Casimir bounds for a Heisenberg magnet on an infinite decorated chain of three sites per cell

Site i has spin sᵢ and spin vector Sᵢ (ħ = 1). H is the sum of h over all shifts of the site numbers by multiples of 3. Enclose the ground-state energy per cell, e₀, for
  (a) h = 2S₁·S₃ + 2S₂·S₃ + S₂·S₆ + S₃·S₄ + S₃·S₆, with all spins 1/2
  (b) h = 5S₁·S₃ + 5S₂·S₃ + 5S₂·S₆ + 5S₃·S₄ + 3S₃·S₆, with all spins 3/2
  (c) h = S₁·S₃ + 2S₂·S₃ + 2S₂·S₆ + S₃·S₄ + S₃·S₆, with spin 5/2 on site 1; 1/2 on sites 2 and 3

Bounds are rounded outwards (lower ones down, upper ones up). Percentages come from the rounded numbers as printed.

(a) Giving each term its own lowest eigenvalue, e₀ ≥ −21/4. Larger blocks can do better, and the addition of angular momenta solves some of them. Translates of a term count as the same term.

If the spins of two groups of sites add up to p ≥ q, the scalar product of their spin vectors is at least −q(p + 1). Allowing stars (a site with some of its neighbours), write h as the sum of the left sides in
  S₃·(S₁ + S₂) ≥ −(1/2)·2 = −1
  (1/2)S₆·(S₂ + S₄ + S₅ + S₇) ≥ −(1/2)·(1/2)·3 = −3/4
  (1/2)S₆·(S₂ + S₃ + S₄ + S₅ + S₇ + S₉) ≥ −(1/2)·(1/2)·4 = −1
The shared terms add up: 1 + 1/2 + 1/2 = 2 for S₁·S₃, S₂·S₃; 1/2 + 1/2 = 1 for S₂·S₆, S₃·S₄; (1/2)·2 = 1 for S₃·S₆. So e₀ ≥ −11/4 = −2.75.

Over all pairs of a group with total spin S, Σ Sᵢ·Sⱼ = [S(S+1) − Σ sᵢ(sᵢ+1)]/2. Allowing fully connected groups, write h as the sum of the left sides in
  S₃·(S₁ + S₂) ≥ −1
  (1/2)S₆·(S₂ + S₄ + S₅ + S₇) ≥ −3/4
  (1/2)[S₂·S₃ + S₂·S₆ + S₃·S₆] ≥ (1/2)(3/4 − 3·(3/4))/2 = −3/8
  (1/2)[S₃·S₄ + S₃·S₆ + S₄·S₆] ≥ −3/8
Here 1 + 1/2 + 1/2 = 2 for S₁·S₃, S₂·S₃; 1/2 + 1/2 = 1 for S₂·S₆, S₃·S₄, S₃·S₆. So e₀ ≥ −5/2 = −2.5. Allowing bipartite blocks (two groups with every bond between them) gains nothing.

For an upper bound, take the state, repeated every three sites, with
  S₁ + S₂ (spin 1) and S₃ coupled to spin 1/2 up, with scalar product −1 and ⟨S₁ᶻ⟩ = ⟨S₂ᶻ⟩ = 1/3, ⟨S₃ᶻ⟩ = −1/6
In a group of sites at its largest spin p, Sᵢ acts as sᵢ/p times the group's spin, and an inner bond gives sᵢsⱼ. The moments follow from a rule: if spins p and q are coupled to total spin S with Sᶻ = S, the first has the mean z component [S(S+1) + p(p+1) − q(q+1)]/(2S + 2). A bond between separate factors of the state gives ⟨Sᵢᶻ⟩⟨Sⱼᶻ⟩. This gives ⟨h⟩ = 2·(−1/2) + 2·(−1/2) + (1/3)·(−1/6) + (−1/6)·(1/3) + (−1/6)·(−1/6) = −25/12 ≤ −2.0833.

Hence −2.5 ≤ e₀ ≤ −2.0833, a gap of 20% of the trial energy's depth below the spectrum's mean (at 0). A ring of 12 sites gives −2.170 (uncertified).

(b) Term by term, e₀ ≥ −345/4.

Allowing stars, write h as the sum of the left sides in
  (7/2)S₆·(S₂ + S₄ + S₅ + S₇) ≥ −(7/2)·(3/2)·7 = −147/4
  (3/2)S₆·(S₂ + S₃ + S₄ + S₅ + S₇ + S₉) ≥ −(3/2)·(3/2)·10 = −45/2
Here 7/2 + 3/2 = 5 for S₂·S₆, S₁·S₃, S₂·S₃, S₃·S₄; (3/2)·2 = 3 for S₃·S₆. So e₀ ≥ −237/4 = −59.25.

Allowing fully connected groups, write h as the sum of the left sides in
  (7/2)S₆·(S₂ + S₄ + S₅ + S₇) ≥ −147/4
  (3/2)[S₂·S₃ + S₂·S₆ + S₃·S₆] ≥ (3/2)(3/4 − 3·(15/4))/2 = −63/8
  (3/2)[S₃·S₄ + S₃·S₆ + S₄·S₆] ≥ −63/8
Here 7/2 + 3/2 = 5 for S₂·S₆, S₁·S₃, S₂·S₃, S₃·S₄; 3/2 + 3/2 = 3 for S₃·S₆. So e₀ ≥ −105/2 = −52.5. Allowing bipartite blocks gains nothing.

For an upper bound, take the state, repeated every six sites, with
  S₄ + S₅ + S₇ (spin 9/2) and S₆ coupled to spin 3 down, with scalar product −33/4 and ⟨S₄ᶻ⟩ = ⟨S₅ᶻ⟩ = ⟨S₇ᶻ⟩ = −11/8, ⟨S₆ᶻ⟩ = 9/8
  S₂ᶻ = −3/2, S₃ᶻ = 3/2
Two cells give e₀ ≤ [5·(−11/8)·(3/2) + 5·(−3/2)·(3/2) + 5·(−3/2)·(9/8) + 5·(3/2)·(−11/8) + 3·(3/2)·(9/8) + 5·(−11/4) + 5·(−11/4) + 5·(−11/8)·(3/2) + 5·(−11/4) + 3·(9/8)·(3/2)]/2 = −327/8 = −40.875.

Hence −52.5 ≤ e₀ ≤ −40.875, a gap of 28% of the trial energy's depth below the spectrum's mean (at 0).

(c) Term by term, e₀ ≥ −29/4.

Allowing stars, write h as the sum of the left sides in
  S₂·(S₃ + S₆) ≥ −1
  (1/2)S₆·(S₂ + S₄ + S₅ + S₇) ≥ −(1/2)·(1/2)·7 = −7/4
  (1/2)S₆·(S₂ + S₃ + S₄ + S₅ + S₇ + S₉) ≥ −(1/2)·(1/2)·8 = −2
Here 1 + 1/2 + 1/2 = 2 for S₂·S₃, S₂·S₆; 1/2 + 1/2 = 1 for S₁·S₃, S₃·S₄; (1/2)·2 = 1 for S₃·S₆. So e₀ ≥ −19/4 = −4.75.

Allowing fully connected groups, write h as the sum of the left sides in
  S₆·(S₂ + S₄ + S₅ + S₇) ≥ −(1/2)·7 = −7/2
  S₂·S₃ + S₂·S₆ + S₃·S₆ ≥ (3/4 − 3·(3/4))/2 = −3/4
Here 1 + 1 = 2 for S₂·S₆, S₂·S₃. So e₀ ≥ −17/4 = −4.25. Allowing bipartite blocks gains nothing.

For an upper bound, take the state, repeated every six sites, with
  S₂ + S₄ + S₇ (spin 11/2) and S₃ + S₆ (spin 1) coupled to spin 9/2 up, with scalar product −13/2 and ⟨S₂ᶻ⟩ = 117/242, ⟨S₃ᶻ⟩ = ⟨S₆ᶻ⟩ = −9/22, ⟨S₄ᶻ⟩ = ⟨S₇ᶻ⟩ = 585/242
  S₅ᶻ = 1/2
Two cells give e₀ ≤ [(585/242)·(−9/22) + 2·(−13/44) + 2·(−13/44) − 65/44 + 1/4 − 65/44 + 2·(1/2)·(−9/22) + 2·(1/2)·(−9/22) − 65/44 + (−9/22)·(−9/22)]/2 ≤ −3.5016.

Hence −4.25 ≤ e₀ ≤ −3.5016, a gap of 21% of the trial energy's depth below the spectrum's mean (at 0). A ring of 9 sites gives −3.903.